Proving the ground-state spin of a ligand-bridged pair of spin-3/2 ions, with a hole as the crystal field varies

The cluster has seven orbitals and seven electrons, with model parameters in eV:
- ions A and B: orbitals d₁, d₂ and d₃ at ε = −16; U = 8, J = 1
- ligand L: orbital p at ε = −4; U = 4
Each atom has Σ εᵢnᵢ + U Σ nᵢ↑nᵢ↓, plus Kanamori's (U − 5J/2)nᵢnⱼ − 2J Sᵢ·Sⱼ + J(c†ᵢ↑c†ᵢ↓cⱼ↓cⱼ↑ + h.c.) for each pair of its orbitals. The hopping −t Σσ (c†ᵢσ cⱼσ + h.c.) has t = 1.5 for A(d₁)–L(p) and B(d₁)–L(p).

Let H(λ) be this Hamiltonian with λ eV added to the levels of A(d₂) and B(d₂). E(S) is the finite model's lowest energy with seven electrons and total spin S. Which spin is lowest at each point of 2 ≤ λ ≤ 5?

Lower bounds are rounded down (after a tiny safety margin that can shift even round values), intervals where the spin is proved are rounded inwards, and those that contain a crossing outwards. Percentages come from the printed intervals.

Values on a grid prove nothing in between, but each E is a minimum of functions linear in λ, and so is concave. It therefore lies above the chord through any two lower bounds, between their points, and below the straight line ⟨H(λ)⟩ of any one trial state, whose slope is that state's occupation of the raised orbitals. The lower bounds below come from verified Cholesky factorizations (the numbers of multiplets are 784 for S = 1/2, 392 for S = 3/2 and 48 for S = 5/2; 1.0 s in all), and the lines from the lowest state at each point, rounded upwards.

λ | E(1/2) ≥ | line above E(1/2) | E(3/2) ≥ | line above E(3/2) | E(5/2) ≥ | line above E(5/2) | other spins ≥
2 | −67.1012 | −71.1011 + 2.0001λ | −67.2794 | −71.2793 + 2.0001λ | −67.4463 | −71.4462 + 2.0001λ | −66.0001
3 | −65.1012 | −71.1011 + 2.0001λ | −65.2794 | −71.2793 + 2.0001λ | −65.4463 | −71.4462 + 2.0001λ | −64.0001
3.5 | −64.1729 | −67.7721 + 1.0284λ | −64.3366 | −67.9679 + 1.0376λ | −64.4463 | −71.4462 + 2.0001λ | −63.0001
3.68 | −64.1436 | −64.3961 + 0.0687λ | −64.1502 | −67.9557 + 1.0342λ | −64.0863 | −71.4462 + 2.0001λ | −62.6401
4 | −64.1233 | −64.3577 + 0.0587λ | −63.8201 | −67.9366 + 1.0292λ | −63.4463 | −71.4462 + 2.0001λ | −62.0001
5 | −64.0760 | −64.267 + 0.0383λ | −63.5096 | −63.6681 + 0.0318λ | −61.9496 | −67.0136 + 1.0129λ | −60.0001

The lines above E(1/2) from λ = 4 and 5 meet at λ ≈ 4.446, at a height of −64.0967. The nearest rival chord, under E(3/2), is at −63.6816 there and clears both ends too, so S = 1/2 on that whole interval. Between λ = 3.5 and 3.68, the chord under E(3/2) minus the line −71.4462 + 2.0001λ above E(5/2) goes from 0.10925 to −0.064368, which gives S = 5/2 from 3.5 up to 3.6132. Between λ = 3.68 and 3.5, the chord under E(5/2) minus the line −67.9557 + 1.0342λ above E(3/2) goes from 0.063544 to −0.1103, which gives S = 3/2 from 3.68 down to 3.6143. Between λ = 4 and 3.68, the chord under E(3/2) minus the line −64.3577 + 0.0587λ above E(1/2) goes from 0.3028 to −0.008516, which gives S = 1/2 from 4 down to 3.689. The points were chosen one at a time, each near the middle of a long stretch that was still open. Using every interval's chords and the lines from its two ends, they decide this much:

point added | proved | share of the range left open
2 and 5 | S = 5/2 on (2, 2.22); S = 1/2 on (4.54, 5) | 77%
3 | S = 5/2 on (2, 3.14); S = 1/2 on (4.34, 5) | 40%
4 | S = 5/2 on (2, 3.3); S = 1/2 on (3.79, 5) | 16%
3.5 | S = 5/2 on (2, 3.612); S = 3/2 on (3.615, 3.674); S = 1/2 on (3.69, 5) | 0.63%
3.68 | S = 5/2 on (2, 3.6132); S = 3/2 on (3.6143, 3.6864); S = 1/2 on (3.6872, 5) | 0.063%

The sextet and the quartet cross somewhere in 3.6132 ≤ λ ≤ 3.6143. At λ = 3.68 their lines' slopes are 2.0001 and 1.0342, so raising λ favours the quartet. The quartet and the doublet cross somewhere in 3.6864 ≤ λ ≤ 3.6872. At λ = 3.68 their lines' slopes are 1.0342 and 0.0687, so raising λ favours the doublet.